Lowest energy at 3 flux quanta per cell in a rectangular lattice with plane group p2mg

A spinless charge in the infinite plane has H = (−i∇ − A)² + V, with

V = −0.3 C₁ − 0.2 C₂
C₁ = cos y
C₂ = sin x sin y

The coordinates are the phases bᵢ·r of the cell's reciprocal basis, so ∇² = ∂x² + 2∂y², with energies in units of ħ²b₁²/2m. Reciprocal vectors G = (h, j) have integer entries, and |G|² = h² + 2j². Lengths are in units of 1/b₁. The field B = curl A is uniform, and B times the cell's area is 2π × 3. Bound the bottom E₀ of the spectrum.

Bounds are rounded outwards (lower ones down, upper ones up) unless marked ≈, and the factors exp(−X/2) and √(1 − exp(−X)) below are rounded up. Percentages come from the printed numbers.

The cell's area is 4π²/√2, so B ≈ 0.6752372, and without V the Landau levels are (2n + 1)B. Term by term V ≥ −(0.3×1 + 0.2×1) = −0.5, and subdividing the cell proves V ≥ v = −0.361. Hence E₀ ≥ B + v ≥ 0.314. By the diamagnetic inequality, E₀ is also at least its value with no field, which plane waves put above −0.026. To mix the two, let K = (−i∇ − A)² ≥ B and write H = 0.9K + (0.1K + V). The bracket is at least the bottom of −0.1∇² + V, which plane waves put above −0.160. So E₀ ≥ 0.9B − 0.160 ≥ 0.447, better than either.

Let P project on the lowest Landau level. It turns a wave exp(iG·r) into exp(−X/2) times a unitary, with X = |G|²/2B. These are the waves of V and V²:

wave | G² | sum of coefficients' sizes ≤ | X | exp(−X/2) ≤
C₁ | 2 | 1 | 1.481 | 0.477
C₂ | 3 | 1 | 2.22 | 0.330
C₃ = cos 2x | 4 | 1 | 2.96 | 0.228
C₄ = cos 2y | 8 | 1 | 5.92 | 0.052
C₅ = sin x sin 2y | 9 | 1 | 6.66 | 0.036
C₆ = cos 2x cos 2y | 12 | 1 | 8.89 | 0.012

So ‖PVP‖ ≤ 0.3×0.477 + 0.2×0.33 = 0.2091. Each wave leaks out of the level with amplitude √(1 − exp(−X)), so the squared coupling to higher levels is at most (0.3×0.879 + 0.2×0.945)² ≤ 0.2050. It's also at most ‖PV²P‖, and
V² = 0.055 − 0.01 C₃ + 0.035 C₄ + 0.06 C₅ + 0.01 C₆
makes that at most 0.055 + 0.01×0.228 + 0.035×0.052 + 0.06×0.036 + 0.01×0.012 ≤ 0.0614. The two blocks of H are at least B − 0.2091 ≥ 0.4661 and 3B + v ≥ 1.6647. The 2×2 matrix with that diagonal and squared coupling 0.0614 gives E₀ ≥ 0.416, which is no improvement. From above, the level's Gaussian state damps each wave by exp(−X). Centred at (1/2, 1/6)π, where C₁ ≈ 0.87 and C₂ ≈ 0.50, it gives E₀ ≤ 0.606.

The unitaries for (1, 0) and (0, 1) commute up to exp(±2πi × 1/3), so they reduce to 3×3 clock and shift matrices, times phases exp(iθ₁) and exp(iθ₂). Now let P keep N levels. At each θ, Ritz's method gives an upper bound. Any E < (2N + 1)B + v is a lower one if no eigenvalue falls below it on subtracting [PV²P − (PVP)²]/[(2N + 1)B + v − E] (Schur). The best state's energy is stationary in θ, so a grid of half-spacing δ misses it by at most ½Σ|V(G)|(|h| + |j|)²δ² ≈ 0.550δ², an allowance that the lower bounds include.

N | (2N + 1)B + v | E₀ ≥ | E₀ ≤ | width/(B − E₀) | allowance for θ | time
1 | 1.66 | 0.495 | 0.525 | 19% | 0.00021 | 0.5 s
2 | 3.02 | 0.510 | 0.524 | 8.7% | 0.00021 | 0.6 s
4 | 5.72 | 0.5140 | 0.5152 | 0.75% | 2.3×10⁻⁵ | 1.7 s
8 | 11.12 | 0.514185 | 0.514220 | 0.022% | 2.3×10⁻⁵ | 2.5 s
20 | 27.32 | 0.514186 | 0.514210 | 0.015% | 2.3×10⁻⁵ | 7.1 s

So 0.514186 ≤ E₀ ≤ 0.514210, and the lattice lowers the energy by between 0.161027 and 0.161052. The lowest level's upper bound alone finds 93% of the proved 0.161027. At other fields:

flux quanta | B | E₀ | B − E₀
0 | 0 | [−0.026, −0.025] | [0.025, 0.026]
2 | 0.4502 | [0.326, 0.328] | [0.122, 0.125]
3 | 0.6752372 | [0.514186, 0.514210] | [0.161027, 0.161052]
6 | 1.3505 | [1.124, 1.126] | [0.224, 0.227]